26 free fermions in a floor plan of twelve rectangles

· A · · ·
· B C D ·
· E F · ·
G H I J K
· L · · ·

The lettered columns are 1, 1, 2, 1 and 2 wide, and the rows, from the top, 1, 1, 1, 2 and 3 high. Spinless fermions fill the lowest 26 levels λₙ of the continuum −∇² in their union, which has hard walls. Bound each level and the total energy. What would spin change?

Bounds are rounded outwards (lower ones down, upper ones up). Gaps and percentages come from the printed bounds.

With area 25, the Li–Yau bound on the sum is 2π×26²/25 ≥ 169.8. Cutting the region into rectangles, and freeing each side that isn't entirely wall, lowers every level. A rectangle's levels are π² times the sum of (half-waves/length)² along x and y:

piece | size | hard on | levels/π²
A | 1×1 | left, right, top | 1 + (1/2)² = 5/4; too high: 1 + (3/2)² = 13/4
BE | 1×2 | left | (1/2)² + 0 = 1/4; (1/2)² + (1/2)² = 1/2; (1/2)² + 1 = 5/4; too high: (3/2)² + 0 = 9/4
CFI | 2×4 | bottom, top | 0 + (1/4)² = 1/16; 0 + (1/2)² = 1/4; (1/2)² + (1/4)² = 5/16; (1/2)² + (1/2)² = 1/2; 0 + (3/4)² = 9/16; (1/2)² + (3/4)² = 13/16; 0 + 1 = 1; 1 + (1/4)² = 17/16; (1/2)² + 1 = 5/4; 1 + (1/2)² = 5/4; too high: 0 + (5/4)² = 25/16
D | 1×1 | right, bottom, top | (1/2)² + 1 = 5/4; too high: (3/2)² + 1 = 13/4
GH | 2×2 | left | (1/4)² + 0 = 1/16; (1/4)² + (1/2)² = 5/16; (3/4)² + 0 = 9/16; (3/4)² + (1/2)² = 13/16; (1/4)² + 1 = 17/16; too high: (3/4)² + 1 = 25/16
JK | 3×2 | right, bottom, top | (1/6)² + (1/2)² = 5/18; (1/2)² + (1/2)² = 1/2; (5/6)² + (1/2)² = 17/18; (1/6)² + 1 = 37/36; (1/2)² + 1 = 5/4; too high: (7/6)² + (1/2)² = 29/18
L | 1×3 | left, right, bottom | 1 + (1/6)² = 37/36; 1 + (1/2)² = 5/4; too high: 1 + (5/6)² = 61/36

Hard partitions raise every level:

piece | size | levels/π²
A, D | 1×1 | 1 + 1 = 2; too high: 1 + 2² = 5
BCEF | 3×2 | (1/3)² + (1/2)² = 13/36; (2/3)² + (1/2)² = 25/36; (1/3)² + 1 = 10/9; 1 + (1/2)² = 5/4; (2/3)² + 1 = 13/9; 1 + 1 = 2; too high: (4/3)² + (1/2)² = 73/36
GHIJK | 7×2 | (1/7)² + (1/2)² = 53/196; (2/7)² + (1/2)² = 65/196; (3/7)² + (1/2)² = 85/196; (4/7)² + (1/2)² = 113/196; (5/7)² + (1/2)² = 149/196; (6/7)² + (1/2)² = 193/196; (1/7)² + 1 = 50/49; (2/7)² + 1 = 53/49; (3/7)² + 1 = 58/49; 1 + (1/2)² = 5/4; (4/7)² + 1 = 65/49; (5/7)² + 1 = 74/49; (8/7)² + (1/2)² = 305/196; (6/7)² + 1 = 85/49; (9/7)² + (1/2)² = 373/196; 1 + 1 = 2; too high: (1/7)² + (3/2)² = 445/196
L | 1×3 | 1 + (1/3)² = 10/9; 1 + (2/3)² = 13/9; 1 + 1 = 2; too high: 1 + (4/3)² = 25/9

Crouzeix–Raviart levels μₙ on triangles of diameter at most h give 1/λₙ ≤ 1/μₙ + (0.1893h)² (Liu). This proves λ₃₁ ≥ 20.6, which lets the Lehmann–Goerisch method turn 30 piecewise polynomial Ritz functions into lower bounds. Level by level, there are four lower bounds and two upper ones:

n | ≥ cut | ≥ enclosing 7×8 box | ≥ Liu | ≥ Lehmann | ≤ Ritz | ≤ partitioned
1 | 0.61 | 0.35 | 1.41 | 1.42175 | 1.42176 | 2.67
2 | 0.61 | 0.81 | 2.83 | 2.84572 | 2.84573 | 3.28
3 | 2.46 | 0.95 | 3.05 | 3.07952 | 3.07954 | 3.57
4 | 2.46 | 1.42 | 3.78 | 3.81147 | 3.81148 | 4.29
5 | 2.74 | 1.58 | 5.27 | 5.31055 | 5.31057 | 5.70
6 | 3.08 | 1.96 | 5.42 | 5.47936 | 5.47939 | 6.86
7 | 3.08 | 2.19 | 6.25 | 6.32623 | 6.32626 | 7.51
8 | 4.93 | 2.42 | 7.12 | 7.19075 | 7.19077 | 9.72
9 | 4.93 | 2.66 | 8.05 | 8.17907 | 8.17914 | 10.08
10 | 4.93 | 3.20 | 9.06 | 9.18559 | 9.18565 | 10.68
11 | 5.55 | 3.27 | 9.32 | 9.45248 | 9.45256 | 10.97
12 | 5.55 | 3.37 | 10.32 | 10.47165 | 10.47173 | 10.97
13 | 8.01 | 3.83 | 10.49 | 10.61401 | 10.61413 | 11.69
14 | 8.01 | 4.05 | 10.77 | 10.90280 | 10.90284 | 12.34
15 | 9.32 | 4.28 | 11.14 | 11.30962 | 11.30973 | 12.34
16 | 9.86 | 4.61 | 11.54 | 11.69544 | 11.69552 | 13.10
17 | 10.14 | 4.66 | 12.02 | 12.19966 | 12.19974 | 14.26
18 | 10.14 | 5.18 | 13.10 | 13.30487 | 13.30501 | 14.26
19 | 10.48 | 5.65 | 13.31 | 13.51080 | 13.51101 | 14.91
20 | 10.48 | 5.66 | 13.89 | 14.10886 | 14.10915 | 15.36
21 | 12.33 | 5.69 | 14.66 | 14.91120 | 14.91147 | 17.13
22 | 12.33 | 5.75 | 14.79 | 15.04384 | 15.04416 | 18.79
23 | 12.33 | 6.35 | 15.64 | 15.92178 | 15.92235 | 19.74
24 | 12.33 | 6.42 | 15.80 | 16.07332 | 16.07387 | 19.74
25 | 12.33 | 7.07 | 16.84 | 17.15186 | 17.15276 | 19.74
26 | 12.33 | 7.36 | 17.24 | 17.57184 | 17.57307 | 19.74

Below, bracketing sums the cut and partitioned columns, and the finer Liu row and the last row sum theirs. The other rows are separate runs. Rows with a polynomial degree use Lehmann–Goerisch and Ritz, on meshes that are plain or graded towards the re-entrant corners. Liu's totals are compared with the last upper bound.

method | size | total ≥ | total ≤ | gap/upper | time
bracketing | 7 and 5 pieces | 191 | 310 | 38% | –
Liu, h = 0.56 | 542 edges | 219.6 | – | 18% | 90 ms
Liu, h = 0.14 | 9080 edges | 263.1 | – | 1.5% | 1.6 s
degree 2 | 159 functions | no bound, as Ritz value 30 is 24.10 | 286.6 | – | 10 ms
degree 3 | 382 functions | 258 | 269 | 4.1% | 40 ms
degree 3, graded | 1048 functions | 265.1 | 267.9 | 1.0% | 0.1 s
degree 5, graded | 4896 functions | 267.0740 | 267.0794 | 0.0020% | 0.6 s

With spin ½, the 26 particles can share orbitals.

up, down | lower | upper | share of the polarized energy
25, 1 | 250.92 | 250.93 | 94%
24, 2 | 236.61 | 236.63 | 89%
23, 3 | 223.62 | 223.63 | 84%
22, 4 | 211.51 | 211.52 | 79%
21, 5 | 201.78 | 201.79 | 76%
20, 6 | 192.34 | 192.36 | 72%
19, 7 | 184.56 | 184.57 | 69%
18, 8 | 178.24 | 178.25 | 67%
17, 9 | 173.12 | 173.13 | 65%
16, 10 | 170.10 | 170.11 | 64%
15, 11 | 167.86 | 167.87 | 63%
14, 12 | 167.02 | 167.03 | 63%
13, 13 | 166.73 | 166.74 | 62%